A particle in a convex octagon

The vertices are A(1, 0), B(5, 0), C(8, 2), D(8, 4), E(7, 5), F(3, 6), G(0, 3) and H(0, 2). Bound the lowest eigenvalue λ of the continuum −∇² with hard walls.

Bounds are rounded outwards (lower ones down, upper ones up), and mean energies are rounded up. Gaps and errors come from the printed bounds.

Each side has a linear function d that vanishes on it, and a point's distance from it is d/|∇d|.

side | function | length | value at (4, 3) | length/distance
AB | d₁ = y | 4 | 3 | 4/3
BC | d₂ = 3y + 10 − 2x | √13 | 11 | 13/11
CD | d₃ = 8 − x | 2 | 4 | 1/2
DE | d₄ = 12 − x − y | √2 | 5 | 2/5
EF | d₅ = 27 − x − 4y | √17 | 11 | 17/11
FG | d₆ = x + 3 − y | 3√2 | 4 | 3/2
GH | d₇ = x | 1 | 4 | 1/4
HA | d₈ = 2x + y − 2 | √5 | 9 | 5/9

The area is S = 36, the perimeter P = 22.6216, and the last column adds up to Q = 7.2662. As 5d₁ + d₅ + d₆ = 30, the inradius is R ≤ 30/(5 + √17 + √2) ≤ 2.848. With j = 2.4048255… the first zero of J₀, the classical inequalities for convex regions give:

name | inequality | bound
Hersch | λ ≥ (π/2R)² | 0.3042
Makai | λ ≥ (πP/4S)² | 0.2435
Faber–Krahn | λ ≥ πj²/S | 0.5046
Pólya–Szegő | λ ≤ j²Q/2S | 0.5837
Pólya | λ ≤ (πP/2S)² | 0.9743

Next, |∇ψ|² = (1/5)(∂xψ + 2∂yψ)² + (1/5)(2∂xψ − ∂yψ)². The longest chords in these directions are (26/9)×(1, 2) (between A and (35/9, 52/9)) and 3×(2, −1) (between C and (2, 5)). On a chord t×v, the squared derivative along v costs at least π²/t², so λ ≥ π²(81/3380 + 1/45) ≥ 0.4558.

Barta's bound is the infimum of −∇²φ/φ for a positive φ. With φ = d₁^0.5 d₂^0.5 d₃^0.7 d₄^0.3 d₅^0.6 d₆^0.7 d₇^0.1 d₈^0.8 that ratio is

0.25/d₁² + 3.25/d₂² + 0.21/d₃² + 0.42/d₄² + 4.08/d₅² + 0.42/d₆² + 0.09/d₇² + 0.8/d₈² − 1.5/(d₁d₂) + 0.3/(d₁d₄) + 2.4/(d₁d₅) + 0.7/(d₁d₆) − 0.8/(d₁d₈) − 1.4/(d₂d₃) + 0.3/(d₂d₄) + 6/(d₂d₅) + 3.5/(d₂d₆) + 0.2/(d₂d₇) + 0.8/(d₂d₈) − 0.42/(d₃d₄) − 0.84/(d₃d₅) + 0.98/(d₃d₆) + 0.14/(d₃d₇) + 2.24/(d₃d₈) − 1.8/(d₄d₅) + 0.06/(d₄d₇) + 1.44/(d₄d₈) − 2.52/(d₅d₆) + 0.12/(d₅d₇) + 5.76/(d₅d₈) − 0.14/(d₆d₇) − 1.12/(d₆d₈) − 0.32/(d₇d₈).

Exact Bernstein coefficients on 12 triangles show it to be at least 0.399. At (4, 2.9), where d = (2.9, 10.7, 4, 5.1, 11.4, 4.1, 4, 8.9), it is 0.4001. This bound is below Faber–Krahn's.

Crouzeix–Raviart elements prove λ₂ ≥ 1.14, so Temple's bound is mean − variance/(1.14 − mean). The trial states are d₁d₂d₃d₄d₅d₆d₇d₈ times a polynomial. The mean energy and variance below belong to the polynomial that is best for Temple, and Rayleigh's upper bound has its own.

degree | terms | mean | variance | Temple | Rayleigh | gap/Rayleigh | time
0 | 1 | 0.5912 | 0.18135 | 0.2607 | 0.5912 | 56% | 7 ms
1 | 3 | 0.5973 | 0.176 | 0.2729 | 0.5911 | 54% | 9 ms
2 | 6 | 0.5800 | 0.13554 | 0.3379 | 0.5606 | 40% | 10 ms
4 | 15 | 0.5760 | 0.0983 | 0.4017 | 0.5524 | 27% | 20 ms
6 | 28 | 0.5699 | 0.0801 | 0.4293 | 0.5499 | 22% | 30 ms
8 | 45 | 0.56544 | 0.06582 | 0.4508 | 0.54890 | 18% | 50 ms

Lehmann–Goerisch with 1166 quintic finite-element functions gives 0.5480949 ≤ λ ≤ 0.5480955. Measured from the latter, Temple's error at degree 8 is about 120 times Rayleigh's. At H, with 153.4°, ψ grows as r^1.17, but these polynomials as r².